6 to 40 fermions held together by a power-law potential

N identical fermions move in the three-dimensional continuum at zero total momentum, with H = Σpᵢ²/2m + Σv(rᵢⱼ) over all pairs and v(r) = r⁶. Units are ħ = m = 1. They have two spin states. Bound the bottom E of the spectrum when these hold 3 + 3, 4 + 3, 6 + 6 or 20 + 20 particles.

Bounds are rounded outwards (lower ones down, upper ones up), with each boson energy in the summary rounded up. Gaps come from the printed numbers.

Pairs. At zero total momentum H is the sum over pairs of ap² + v with a = 2/N (Hall–Post), so an even pair is above that operator's lowest even level, and an odd pair above its lowest odd one. Even pairs outnumber odd ones by at most Σ(column − row) over the Young diagram whose columns are the spin populations.
Stars. H is also half the sum, over each choice of a central particle, of the others moving independently around it in ap² + v with a = 1/(N − 1) (Lévy-Leblond). They must fill its levels by Pauli's rule. Let Fₙ be the sum of the lowest n states; labels such as 1p count the levels within a partial wave. A spin state with n particles then contributes [(N − n)Fₙ + nFₙ₋₁]/2.
Upper bounds come from determinants of oscillator orbitals, the lowest being exp(−r²/2s), filled in the order x, y, z, xx, xy, xz, yy, …. With Q quanta, their internal kinetic energy is (Q + (3/2)(N − 1))/2s, and their potential energy is a sum of Talmi integrals Iₖ, the means of v in the densities r²ᵏ exp(−r²/2s). As v is convex in r², any tangent α + λr² lies below it, and that solvable problem bounds E from the same side (envelope theory).

N = 3 + 3. At a = 1/3 the even and odd levels are at least 1.903 and 3.713. The diagram gives −3, so at least 9 of the 15 pairs are odd, and E ≥ 6 × 1.903 + 9 × 3.713 ≥ 44.83. At a = 1/5 the lowest states are at or above 1.297 (1s) and 2.531 (1p ×3), so E ≥ 3 F₃ + 3 F₂ = 3 × 6.359 + 3 × 3.828 ≥ 30.56. The determinant has Q = 4 and ⟨H⟩ = 5.75/s + 5I₀ + 8I₁ + 2I₂. At s = 0.144, I₀, I₁, … ≈ 0.31353, 0.94058, 2.0693, so ⟨H⟩ ≈ 39.931 + 13.231 and E ≤ 53.17. The tangent at r = 0.935 has α ≈ −1.3363 and λ ≈ 2.2928, so E ≥ 15α + 11.5√(12λ) ≥ 40.27.

N = 4 + 3. At a = 2/7 the even and odd levels are at least 1.695 and 3.308. The diagram gives −6, so on average at least 13.5 of the 21 pairs are odd, and E ≥ 7.5 × 1.695 + 13.5 × 3.308 ≥ 57.37. At a = 1/6 the lowest states are at or above 1.131 (1s) and 2.208 (1p ×3), so E ≥ 1.5 F₄ + 4 F₃ + 1.5 F₂ = 1.5 × 7.755 + 4 × 5.547 + 1.5 × 3.339 ≥ 38.82. The determinant has Q = 5 and ⟨H⟩ = 7/s + 6I₀ + (25/2)I₁ + (5/2)I₂. At s = 0.139, I₀, I₁, … ≈ 0.2820, 0.8460, 1.861, so ⟨H⟩ ≈ 50.36 + 16.92 and E ≤ 67.28. The tangent at r = 0.921 has α ≈ −1.221 and λ ≈ 2.159, so E ≥ 21α + 14√(14λ) ≥ 51.32.

N = 6 + 6. At a = 1/6 the even and odd levels are at least 1.131 and 2.208. The diagram gives −24, so at least 45 of the 66 pairs are odd, and E ≥ 21 × 1.131 + 45 × 2.208 ≥ 123.1. At a = 1/11 the lowest states are at or above 0.718 (1s), 1.401 (1p ×3) and 2.210 (1d ×5), so E ≥ 6 F₆ + 6 F₅ = 6 × 9.341 + 6 × 7.131 ≥ 98.8. The determinant has Q = 14 and ⟨H⟩ = 15.25/s + (897/64)I₀ + (609/16)I₁ − (33/32)I₂ + (189/16)I₃ + (201/64)I₄. At s = 0.11, I₀, I₁, … ≈ 0.1398, 0.4193, 0.9224, 1.713, 2.855, so ⟨H⟩ ≈ 138.64 + 46.17 and E ≤ 184.9. The tangent at r = 0.898 has α ≈ −1.049 and λ ≈ 1.951, so E ≥ 66α + 30.5√(24λ) ≥ 139.4.

N = 20 + 20. At a = 1/20 the even and odd levels are at least 0.4587 and 0.8951. The diagram gives −360, so at least 570 of the 780 pairs are odd, and E ≥ 210 × 0.4587 + 570 × 0.8951 ≥ 606.5. At a = 1/39 the lowest states are at or above 0.2780 (1s), 0.5424 (1p ×3), 0.8556 (1d ×5), 0.9569 (2s), 1.2112 (1f ×7) and 1.3629 (2p ×3), so E ≥ 20 F₂₀ + 20 F₁₉ = 20 × 19.7072 + 20 × 18.3443 ≥ 761.0. The determinant has Q = 90 and ⟨H⟩ ≈ 74.25/s + (1.00317×10⁶) s³. At s = 0.0705, ⟨H⟩ ≈ 1053.191 + 351.513 and E ≤ 1404.8. The tangent at r = 0.837 has α ≈ −0.68767 and λ ≈ 1.4724, so E ≥ 780α + 148.5√(80λ) ≥ 1075.3.

Summary. The first bound puts every pair in the even level. The gap is between the best lower bound and the upper one, relative to the trial state's kinetic energy.
N | no Pauli rule | parity | stars | envelope | upper bound | gap
3 + 3 | 28.54 | 44.83 | 30.56 | 40.27 | 53.17 | 21% (parity)
4 + 3 | 35.59 | 57.37 | 38.82 | 51.32 | 67.28 | 20% (parity)
6 + 6 | 74.6 | 123.1 | 98.8 | 139.4 | 184.9 | 33% (envelope)
20 + 20 | 357.7 | 606.5 | 761.0 | 1075.3 | 1404.8 | 31% (envelope)
Subtracting the energy of a Gaussian state of as many bosons proves that antisymmetry costs at least 44.83 − 29.79 = 15.04 for N = 6, 57.37 − 37.16 = 20.21 for N = 7, 139.4 − 78.0 = 61.4 for N = 12 and 1075.3 − 373.4 = 701.9 for N = 40.